Free energy of the spin-½ Kitaev–Heisenberg model on the hyperoctagon lattice at T = 5

The infinite hyperoctagon lattice has sites A, B, C and D in each cell (x,y,z). With a bare letter meaning cell 0, the bonds of type 1 are the translates of A–B and C–D(0,1,0); those of type 2 are the translates of A–C(1,0,0) and B–D; those of type 3 are the translates of A–D(0,0,−1) and B–C. Each site has Pauli matrices X, Y, Z, and H is the sum of 2 XᵢXⱼ − YᵢYⱼ − ZᵢZⱼ over bonds of type 1, −XᵢXⱼ + 2 YᵢYⱼ − ZᵢZⱼ over bonds of type 2 and −XᵢXⱼ − YᵢYⱼ + 2 ZᵢZⱼ over bonds of type 3. Bound f = −T ln tr e^(−H/T) per site.

Bounds are rounded outwards (lower ones down, upper ones up). Gaps and their scale Δ come from the printed numbers, and Δ is rounded up.

Cover the lattice with copies of a tile of N sites. The product of their Gibbs states gives Nf ≤ −T ln tr e^(−H_tile/T) + ⟨cut bonds⟩ (Gibbs–Bogoliubov). For a lower bound, put bonds related by H's symmetries in one class, and divide each coupling in the tile by the share of its class that the tiles keep. H is then the mean of that tiling's symmetric images, and as f is concave in H, Nf is at least the scaled tile's free energy.

The tile 1 = A, 2 = B, 3 = C, 4 = D has these levels.
even number of ↓: −2 − √22, −3√2 (×2), 2 − √6, −2 + √22, 3√2 (×2), 2 + √6
odd number of ↓: −2 − √22 (×2), 2 − √6 (×2), −2 + √22 (×2), 2 + √6 (×2)
The trace is 3e^(1.338083) + 2e^(0.84853) + 3e^(0.08990) + 3e^(−0.53808) + 2e^(−0.84853) + 3e^(−0.88990) ≈ 23.2296, and the cut bonds average zero, so f ≤ −3.9317. Scaling 1–2, 2–3, 2–4 by 2 makes the trace 3e^(2.6762) + 2e^(1.697) + 3e^(0.180) + 3e^(−1.08) + 2e^(−1.70) + 3e^(−1.78) ≈ 59.99, so f ≥ −5.1178.

These are the bounds from the most compact tiles found, with times that leave out that search.
N | bonds kept | f ≥ | f ≤ | time
4 | 3 of 6 | −5.1178 | −3.9317 | <0.01 s
8 | 7 of 12 | −4.9267 | −4.0055 | 0.03 s

Now order the sites by z, then y, then x, then letter. Give each a shield, a few earlier sites, and let h be its bonds to earlier sites. By strong subadditivity, f is at least the mean over sites of ⟨h⟩ − T[S(site and shield) − S(shield)]. Each term alone is at least −T ln λmax(R), where R is e^(−h/T) traced over the site.
A has the earlier neighbour D(0,0,−1), and R = 2.283. Its shield then grows by C(0,−1,0), A(−1,0,0), C(1,−1,0).
B has the earlier neighbour A, and R = 2.283. Its shield then grows by C(0,−1,0), A(−1,0,0), D(0,1,−1).
C has the earlier neighbours B, A(−1,0,0), and R has eigenvalues 2.071, 2.693 (×2), 2.879. Its shield then grows by D(0,1,−1), D(−1,1,−1).
D has the earlier neighbours B, C(0,−1,0), and R has eigenvalues 2.071, 2.693 (×2), 2.879. Its shield then grows by D(−1,0,0), D(−1,−1,0).
So −(5/4) ln(2.283 × 2.283 × 2.879 × 2.879) gives f ≥ −4.71. The Markov entropy decomposition instead minimizes that mean over density matrices that agree wherever their images under H's symmetries overlap, with shields grown to k sites. Its gap to the best tiling's f ≤ −4.0055 is given relative to Δ = 0.970, the most that the best lower bound lets f lie below −T ln 2.
k | unknown averages | f ≥ | gap/Δ | time
1 | 4 | −4.5606 | 57% | 0.1 s
2 | 10 | −4.4532 | 46% | 0.07 s
3 | 101 | −4.4356 | 44% | 0.2 s
4 | 440 | −4.4351 | 44% | 0.9 s

These are some uncertified averages in the density matrices that attain those bounds, with a dash where none of them holds the sites.
average | k = 1 | k = 2 | k = 4
⟨XX⟩ on A, B | −0.398 | −0.400 | −0.392
⟨YY⟩ on A, B | 0.332 | 0.270 | 0.256
⟨XX⟩ on A, C(0,−1,0) | – | 0.075 | 0.027
⟨XX⟩ on D(0,0,−1), C(0,−1,0) | – | 0.137 | 0.009
⟨XX⟩ on B, C(0,−1,0) | −0.328 | −0.134 | −0.075
⟨XX⟩ on B, A(−1,0,0) | 0.295 | 0.090 | 0.043

With translations as the only lattice symmetry, k = 3 gives −4.4420. For comparison, the high-temperature series −T ln 2 − (9/2)T⁻¹ − 3T⁻² + (63/4)T⁻³ is no bound. It is set beside the bounds on f here.
T | k = 3 ≥ | tiles ≤ | series
20 | −14.095 | −13.997 | −14.093
10 | −7.407 | −7.204 | −7.396
5 | −4.436 | −4.005 | −4.360
5/2 | −3.570 | −2.684 | −3.005
5/4 | −3.600 | −2.237 | 1.678